Seven protons and nine neutrons in the 0g9/2 shell with a delta force: bounds on the lowest I = 2, T = 1 level

Seven protons and nine neutrons occupy one j = 9/2 orbit, a finite basis of 20 states, as in the simplest model of ⁹⁶Ag on a ⁸⁰Zr core. In MeV,
H = −2 n₀ − 1.03 n₁ − 0.48 n₂ − 0.45 n₃ − 0.25 n₄ − 0.36 n₅ − 0.15 n₆ − 0.4 n₇ − 0.08 n₈ − 0.73 n₉,
where n_J counts the pairs of angular momentum J = 0, …, 9 (isospin 1 for even J, 0 for odd). The pair energies are those of an attractive contact force, scaled and rounded. Bound E, the lowest of the four levels with total spin I = 2 and isospin T = 1.

Bounds are rounded outwards (lower ones down, upper ones up), and the certificate's collected terms down. Gaps and percentages come from the printed numbers.

⟨H⟩ depends only on the mean n_J ≥ 0, so minimizing it under any conditions that every state obeys bounds E from below. There are 16·15/2 = 120 pairs, so E ≥ 120·(−2) = −240. Written as a sum over pairs, T² fixes Y = n₀ + n₂ + n₄ + n₆ + n₈ at T(T + 1)/2 + 3·16·14/8 = 85. Likewise I² fixes X = 2 n₁ + 6 n₂ + 12 n₃ + 20 n₄ + 30 n₅ + 42 n₆ + 56 n₇ + 72 n₈ + 90 n₉ at I(I + 1) + 16·14·j(j + 1) = 6 + 5544 = 5550. These sum rules give −131.55, at n₀ = 155/3, n₈ = 100/3 and n₉ = 35.

The square of the rank-k multipole operator (k = 2, …, 9) can't be negative. Recoupled into pairs, it is G_k = 16 + 2 Σ R_k(J) n_J ≥ 0, with R_k(J) = −10(−1)^J{9/2 9/2 J; 9/2 9/2 k} (a 6j symbol). The isovector one (k ≥ 1) is G′_k = 48 + 2 (Σ_(J even) − 3 Σ_(J odd)) R_k(J) n_J ≥ 0. The four holes form pairs too. In a channel of w = 2J + 1 (singlet) or 3(2J + 1) (triplet) states, reordering the operators counts h_J = n_J + w(1 − 2·16/20) ≥ 0 of them, so n₀ ≥ 9/5, n₁ ≥ 9/5, n₂ ≥ 9, n₃ ≥ 21/5, n₄ ≥ 81/5, n₅ ≥ 33/5, n₆ ≥ 117/5, n₇ ≥ 9, n₈ ≥ 153/5 and n₉ ≥ 57/5. The SO(5) quasi-spin Casimir gives n₀ = [(16 − v)(10 − v)/4 + t(t + 1) − 2]/10 at seniority v and reduced isospin t. State counting allows (v, t) = (2, 1) and (4, 1), with n₀ = 14/5 and 9/5, so n₀ ≤ 14/5.

Of these 28 inequalities the minimum violates 17. Each step imposes the violated one that raises the bound most. Only the closest runners-up are named, and bounds come from the unrounded minima.
1. Imposing n₀ ≤ 14/5 gives E ≥ −59.05, at n₀ = 14/5, n₂ ≈ 53.31, n₈ ≈ 28.89 and n₉ = 35. In its place, G₅ (which was −100) would give −75.88, G′₉ (which was −55) would give −80.23 and G₉ (which was −87) would give −87.74.
2. Imposing n₅ ≥ 33/5 gives E ≥ −54.21, at n₀ = 14/5, n₂ ≈ 47.31, n₅ = 33/5, n₈ ≈ 34.89 and n₉ = 142/5. In its place, n₇ ≥ 9 would give −54.23, G′₉ (which was −16) would give −55.34 and G₉ (which was −48) would give −55.45.
3. Imposing n₇ ≥ 9 gives E ≥ −49.39, at n₀ = 14/5, n₂ ≈ 42.67, n₅ = 33/5, n₇ = 9, n₈ ≈ 39.53 and n₉ = 97/5. In its place, G′₃ (which was −93) would give −50.57.
4. G₃ = 16 − (6006 n₀ + 4550 n₁ + 2093 n₂ − 555 n₃ − 2429 n₄ − 2709 n₅ − 1120 n₆ + 1568 n₇ + 2940 n₈ − 1764 n₉)/3003 is −45.4 there. Imposing G₃ ≥ 0 gives E ≥ −45.24, at n₀ = 14/5, n₂ ≈ 25.81, n₅ = 33/5, n₆ ≈ 37.09, n₇ = 9, n₈ ≈ 19.30 and n₉ = 97/5. In its place, n₃ ≥ 21/5 would give −46.23.
5. Imposing n₃ ≥ 21/5 gives E ≥ −41.80, at n₀ = 14/5, n₂ ≈ 19.70, n₃ = 21/5, n₅ = 33/5, n₆ ≈ 39.62, n₇ = 9, n₈ ≈ 22.88 and n₉ = 76/5. In its place, G′₁ (which was −83) would give −42.54.
6. G₉ = 16 − (92378 n₀ − 75582 n₁ + 50388 n₂ − 27132 n₃ + 11628 n₄ − 3876 n₅ + 969 n₆ − 171 n₇ + 19 n₈ − n₉)/46189 is −8.88 there. Imposing G₉ ≥ 0 gives E ≥ −40.79, at n₀ = 14/5, n₁ ≈ 2.19, n₂ ≈ 14.76, n₃ = 21/5, n₅ = 33/5, n₆ ≈ 44.05, n₇ = 9, n₈ ≈ 23.38 and n₉ ≈ 13.01. In its place, G′₁ (which was −30) would give −40.81.
7. Imposing n₄ ≥ 81/5 gives E ≥ −40.76, at n₀ = 14/5, n₁ ≈ 2.19, n₂ ≈ 11.42, n₃ = 21/5, n₄ = 81/5, n₅ = 33/5, n₆ ≈ 23.33, n₇ = 9, n₈ ≈ 31.25 and n₉ ≈ 13.01. In its place, n₈ ≥ 153/5 would give −40.76.
8. Imposing n₆ ≥ 117/5 gives E ≥ −40.75, at n₀ = 14/5, n₁ ≈ 2.18, n₂ ≈ 11.40, n₃ = 21/5, n₄ = 81/5, n₅ = 33/5, n₆ = 117/5, n₇ = 9, n₈ ≈ 31.20 and n₉ ≈ 13.02.
Now all 28 hold, and G₃ is no longer tight. For a certificate, subtract the conditions with rounded multipliers, collect terms, and give all 120 pairs the lowest coefficient:
H ≥ H − 1.4225 (14/5 − n₀) − 0.65245 h₅ − 0.49337 h₇ − 0.61107 h₃ − 0.075504 G₉ − 0.099257 h₄ − 0.075945 h₆ − 0.73667 (Y − 85) − 0.0048131 (X − 5550)
≥ 98.83666 − 1.16317 n₀ − 1.16318 n₁ − 1.16319 n₂ − 1.16318 n₃ − 1.16319 n₄ − 1.16318 n₅ − 1.16319 n₆ − 1.16319 n₇ − 1.16319 n₈ − 1.16319 n₉
≥ 98.83666 − 120·1.16319 ≥ −40.75.
Leaving out one group at a time, the linear program falls to −42.00 without seniority, to −41.78 without the hole pairs and to −40.76 without the odd-rank G_k, and can spare the G′_k or the even-rank G_k.

Trial states in this sector bound E from above. One of greatest G₂, with n_J ≈ 2.18, 2.12, 10.63, 4.79, 17.10, 6.69, 23.49, 9.01, 31.60, 12.40, gives E ≤ −39.19. The best I = 2, T = 1 vector in 82 determinants (30 ms), with n_J ≈ 2.74, 1.89, 10.19, 4.47, 16.62, 7.05, 24.00, 9.62, 31.44, 11.97, gives E ≤ −39.73. The best vector's excess of 1.02 MeV over −40.75 comes from the certificate's terms (multiplier times value in the unrounded state), led by 0.49337·0.622 for h₇ (30%), 0.65245·0.451 for h₅ (29%), 0.61107·0.267 for h₃ (16%), 1.4225·0.0562 for (14/5 − n₀) (8%) and 0.075504·1.04 for G₉ (8%).

For O of the form a†a†a† (T1) or a†a†a (T2), the three-body terms of O†O + OO† ≥ 0 cancel, which leaves 49 matrix conditions on the n_J, of size ≤ 10. Step 8 violates eleven, above all T2 at rank 9/2 and isospin 1/2. With all 49, a minimum (uncertified) has n_J ≈ 2.80, 2.36, 10.79, 4.20, 16.68, 6.60, 23.40, 9.00, 31.33, 12.84.
conditions | E ≥ | gap | time
sum rules | −131.55 | 5158% | <1 ms
linear program | −40.75 | 57% | 3 ms
+ T1 | −40.75 | 57% | 20 ms
+ T2 | −40.64 | 51% | 60 ms
Gaps to the upper bound are shares of the 1.78 MeV of binding below −37.95, the mean energy of all T = 1 states. So −40.64 ≤ E ≤ −39.73 MeV, with the lower bound from the T2 row, whose own certificate isn't printed.

Nearby spins have these numbers of levels, two lower bounds and upper bound.
I | levels | linear program | + T1, T2 | E ≤
1 | 4 | −40.48 | −40.38 | −39.56
2 | 4 | −40.75 | −40.64 | −39.73
3 | 7 | −40.43 | −40.33 | −39.33
4 | 6 | −40.68 | −40.57 | −39.69
5 | 8 | −40.33 | −40.24 | −39.29
6 | 7 | −40.56 | −40.46 | −39.68
7 | 8 | −40.19 | −40.11 | −39.27
8 | 6 | −40.40 | −40.30 | −39.73
The lowest T = 1 level lies at or below −39.73. Run on all 15 possible spins, listed or not, the linear program leaves I ≤ 9 for it, the least bound among the rest being −38.71 at I = 10. Adding T1 and T2 excludes no more.